Five neutrons in the 0j15/2 shell with a delta force: bounds on the lowest I = 5/2 level

Five neutrons occupy one j = 15/2 orbit, a finite basis of 16 states. In MeV,
H = −2 n₀ − 0.49 n₂ − 0.27 n₄ − 0.18 n₆ − 0.13 n₈ − 0.09 n₁₀ − 0.06 n₁₂ − 0.04 n₁₄,
where n_J counts the pairs of angular momentum J = 0, 2, …, 14. The pair energies are those of an attractive contact force, scaled and rounded. Bound E, the lowest of the six levels with total spin I = 5/2.

Bounds are rounded outwards (lower ones down, upper ones up), and the certificate's collected terms down. Gaps and percentages come from the printed numbers.

⟨H⟩ depends only on the mean n_J ≥ 0, so minimizing it under any conditions that every state obeys bounds E from below. There are 5·4/2 = 10 pairs, so E ≥ 10·(−2) = −20. Written as a sum over pairs, I² fixes X = 6 n₂ + 20 n₄ + 42 n₆ + 72 n₈ + 110 n₁₀ + 156 n₁₂ + 210 n₁₄ at I(I + 1) + 5·3·j(j + 1) = 35/4 + 3825/4 = 965. These sum rules give −11.00, at n₀ = 227/42 and n₁₄ = 193/42.

The square of the rank-k multipole operator (k = 2, …, 15) can't be negative. Recoupled into pairs, it is G_k = 5 + 2 Σ R_k(J) n_J ≥ 0, with R_k(J) = −16{15/2 15/2 J; 15/2 15/2 k} (a 6j symbol). With v particles unpaired (the seniority), the quasi-spin Casimir gives n₀ = (5 − v)(13 − v)/32. The levels divide into 1 with v = 3 and 5 with v = 5, so n₀ ≤ 5/8.

Of these 15 inequalities the minimum violates eight. Each step imposes the violated one that raises the bound most. Only the closest runners-up are named, and bounds come from the unrounded minima.
1. Imposing n₀ ≤ 5/8 gives E ≥ −3.84, at n₀ = 5/8, n₂ ≈ 4.92 and n₁₄ ≈ 4.45. In its place, G₁₅ (which was −5.8) would give −5.63, G₇ (which was −7.4) would give −6.59 and G₃ (which was −8.4) would give −6.83.
2. G₁₅ ≈ 5 − 2 n₀ − 1.3725 n₂ − 0.5635 n₄ − 0.1342 n₆ − 0.0175 n₈ − 0.0011 n₁₀ − 3×10⁻⁵ n₁₂ − 2×10⁻⁷ n₁₄ is −3.00 there. Imposing G₁₅ ≥ 0 gives E ≥ −3.15, at n₀ = 5/8, n₂ ≈ 2.44, n₆ ≈ 3.01 and n₁₄ ≈ 3.92. In its place, G₃ (which was −5.9) would give −3.23 and G₅ (which was −3.9) would give −3.60.
3. G₃ = 5 − (881790 n₀ + 642694 n₂ + 194470 n₄ − 236642 n₆ − 400722 n₈ − 164970 n₁₀ + 294294 n₁₂ + 248430 n₁₄)/440895 is −0.40 there. Imposing G₃ ≥ 0 gives E ≥ −3.15, at n₀ = 5/8, n₂ ≈ 2.514, n₆ ≈ 2.106, n₈ ≈ 0.9935 and n₁₄ ≈ 3.762.
4. G₅ = 5 − (25194 n₀ + 9386 n₂ − 8758 n₄ − 7462 n₆ + 6738 n₈ + 4914 n₁₀ − 9438 n₁₂ + 11154 n₁₄)/12597 is −0.74 there. Imposing G₅ ≥ 0 gives E ≥ −3.12, at n₀ = 5/8, n₂ ≈ 2.37, n₆ ≈ 2.76, n₈ ≈ 0.420 and n₁₄ ≈ 3.83.
Now all 15 hold, and G₁₅ is no longer tight. For a certificate, subtract the conditions with rounded multipliers, collect terms, and give all 10 pairs the lowest coefficient:
H ≥ H − 1.4 (5/8 − n₀) − 0.099 G₃ − 0.036 G₅ − 0.0018 (X − 965)
≥ 0.1870 − 0.3300 n₀ − 0.3297 n₂ − 0.2874 n₄ − 0.3301 n₆ − 0.3304 n₈ − 0.3110 n₁₀ − 0.3017 n₁₂ − 0.3304 n₁₄
≥ 0.1870 − 10·0.3304 ≥ −3.12.
Leaving out one group at a time, the linear program falls to −4.98 without seniority and to −3.84 without the odd-rank G_k, and can spare the even-rank G_k.

Trial states in this sector bound E from above. One of greatest G₂, with n_J ≈ 0.01, 1.03, 1.56, 1.57, 1.23, 1.19, 1.35, 2.06, gives E ≤ −1.65. The best I = 5/2 vector in 184 determinants (60 ms), with n_J ≈ 0.62, 0.32, 0.46, 1.95, 2.08, 1.37, 1.84, 1.35, gives E ≤ −2.43. (The state of seniority 3 does as well, to two decimals.) The best vector's excess of 0.69 MeV over −3.12 comes from the certificate's terms (multiplier times value in the unrounded state), led by 0.099·4.55 for G₃ (65%), 0.036·3.52 for G₅ (18%), 0.0287·1.84 for n₁₂ (8%), 0.0194·1.37 for n₁₀ (4%) and 0.043·0.456 for n₄ (3%). The other 2% is rounding and smaller terms.

For O of the form a†a†a† (T1) or a†a†a (T2), the three-body terms of O†O + OO† ≥ 0 cancel, which leaves 40 matrix conditions on the n_J, of size ≤ 8. Step 4 violates 20, above all T2 at rank 9/2. That one implies −84 n₀ − 25 n₂ + 92 n₄ + 65 n₆ + 16 n₁₀ + 105 n₁₂ − 56 n₁₄ ≥ 0, where step 4 has −147, and this cut alone gives −3.05. With all 40, a minimum (uncertified) has n_J ≈ 0.63, 1.79, 0.70, 1.46, 1.11, 0.53, 0.98, 2.80.
conditions | E ≥ | gap | time
sum rules | −11.00 | 779% | <1 ms
linear program | −3.12 | 63% | 2 ms
+ T1 | −3.12 | 63% | 40 ms
+ T2 | −2.95 | 47% | 90 ms
Gaps to the upper bound are shares of the 1.10 MeV of binding below −1.33, the mean energy of all states. So −2.95 ≤ E ≤ −2.43 MeV, with the lower bound from the T2 row, whose own certificate isn't printed.

Nearby spins have these numbers of levels, two lower bounds and upper bound.
I | levels | linear program | + T1, T2 | E ≤
1/2 | 2 | −2.26 | −2.05 | −1.59
3/2 | 4 | −3.13 | −2.96 | −2.42
5/2 | 6 | −3.12 | −2.95 | −2.43
7/2 | 8 | −3.11 | −2.94 | −2.47
9/2 | 9 | −3.09 | −2.92 | −2.51
11/2 | 11 | −3.07 | −2.90 | −2.68
13/2 | 11 | −3.05 | −2.88 | −2.80
15/2 | 13 | −4.20 | −4.12 | −3.99
The ground state lies at or below −3.99. Run on all 27 possible spins, listed or not, the linear program proves that it has I = 15/2, the least bound among the rest being −3.13 at I = 3/2.